The transverse-field Ising model on a ring of 4 linked tetrahedra, at Γ = 1

With Pauli matrices on 16 sites, H = C − Γ Σ Xᵢ and C = Σ J ZᵢZⱼ over 28 bonds:
J = 2 on 1–4, 3–4, 4–5, 9–12, 11–12, 12–13
J = 1 on 2–3, 5–8, 6–7, 6–8, 7–8, 10–11, 13–16, 14–15, 14–16, 15–16
J = −1 on 1–2, 1–3, 1–16, 2–4, 5–6, 5–7, 8–9, 9–10, 9–11, 10–12, 13–14, 13–15
Bound the lowest energy E₀.

Bounds are rounded outwards (lower ones down, upper ones up), and the values g(b) are rounded down before they are summed. Errors come from the printed bounds.

C is least, −26, in 2 configurations, such as {2,4,8,9,11,13,14,15} down, which frustrates 1–2, 6–7, 9–10, 14–15. So −26 − 16×1 = −42 ≤ E₀ ≤ −26. Give each site half of its bonds' energy, of size at most ½Σ|J|. Xᵢ anticommutes with that, so E₀ ≥ −6×√(1² + 1.5²) − 4×√(1² + 2²) − 4×√(1² + 2.5²) − 2×√(1² + 3.5²) ≥ −37.812. That ignores frustration. Sharing out only 0.55C, and bounding the rest by C's minimum, E₀ ≥ −0.45×26 − 6×√(1² + 0.825²) − 4×√(1² + 1.1²) − 4×√(1² + 1.375²) − 2×√(1² + 1.925²) ≥ −36.564.

No off-diagonal element is positive, so E₀ ≥ min Hψ/ψ over configurations, for any ψ > 0 (Barta). Take ψ = r^(C/2) with r = 0.713. If flipping site i raises C by 2bᵢ, then Hψ/ψ = Σ g(bᵢ) with g(b) = −b/2 − 0.713ᵇ, which is at least −3.594 at b = 7, −2.685 at 5, −2.259 at 4, −1.863 at 3, −1.509 at 2, −1.213 at 1, −1 at 0, −0.903 at −1, −0.968 at −2, −1.259 at −3, −1.87 at −4, −2.927 at −5, −7.176 at −7. The worst configuration at 9 of the 25 values of C:
C | configurations | down spins of the worst | Hψ/ψ
−26 | 2 | {2,4,8,9,11,13,14,15} | 2g(7) + 2g(5) + 4g(4) + 2g(3) + 6g(1) ≥ −32.598
−24 | 12 | {4,8,9,11,13,14,15} | g(7) + 4g(5) + 3g(4) + g(3) + g(2) + 5g(1) + g(−1) ≥ −31.451
−22 | 28 | {4,8,9,10,11,13,14,15} | 6g(5) + 2g(4) + 2g(2) + 4g(1) + 2g(−1) ≥ −30.304
−12 | 1560 | {2,8,9,11,13,14,15} | g(7) + g(5) + 3g(4) + g(3) + 6g(1) + g(0) + 2g(−1) + g(−7) ≥ −32.179
−10 | 3036 | {2,4,8,9,11,12,13,14} | g(7) + g(5) + 2g(4) + 2g(3) + g(2) + 3g(1) + g(0) + 4g(−1) + g(−7) ≥ −31.459
−2 | 7572 | {1,3,4,5,8,9,11,13,14} | g(7) + g(4) + 3g(3) + g(2) + g(1) + 2g(0) + 4g(−1) + g(−3) + g(−5) + g(−7) ≥ −31.138
6 | 4826 | {1,3…7,9,11…15} | 2g(2) + 6g(1) + 2g(0) + 2g(−1) + 2g(−3) + 2g(−7) ≥ −30.972
14 | 658 | {2,6,7,10,14,15} | 2g(2) + 2g(0) + 8g(−1) + 2g(−5) + 2g(−7) ≥ −32.448
22 | 8 | {1,3,4,5,9,11,12,13} | 2g(0) + 2g(−1) + 2g(−2) + 8g(−3) + 2g(−7) ≥ −30.166
The other 16 values of C give at least −32.142, so Barta's bound is E₀ ≥ −32.598.

The eigenvector certifies −29.67343 ≤ E₀ ≤ −29.67342. It has mean X ≈ 0.42, and weight ≈ 0.33 on the 2 minima of C. Optimized Barta and Rayleigh bounds, with sizes counted after symmetry, and errors from that upper end relative to the 3.67342 that it gains below −26:
  log ψ ∝ C (1 parameter, 0.1 s): −32.584 (79%) and −28.674 (27%)
  a weight per bond (12 parameters, 0.4 s): −30.347 (18%) and −29.017 (18%)
  + ZᵢZⱼ at distance 2 (22 parameters, 0.7 s): −30.072 (11%) and −29.473 (5.5%)
  + all ZᵢZⱼ (50 parameters, 0.7 s): −29.954 (7.6%) and −29.605 (1.9%)
  + any function of each bᵢ (62 parameters, 7 s): −29.745 (1.9%) and −29.640 (0.91%)
Minimizing ⟨H⟩ subject only to ⟨O†O⟩ ≥ 0 needs no enumeration. It gives −30.183 (14%; 157 moments) with O spanned by 1 and single Paulis and −30.165 (13%; 419 moments, 0.1 s) with bond ZZ too.

The two simple lower bounds at other fields, each retuned, with wC shared out among the sites and the rest bounded by C's minimum:
Γ | w | anticommutation ≥ | r | Barta ≥ | E₀ ≤
0.25 | 0.15 | −28.65 | 0.57 | −27.10 | −26.25
3 | 1 | −59.39 | 0.8536 | −56.17 | −52.18
10 | 1 | −163.89 | 0.951 | −162.61 | −161.17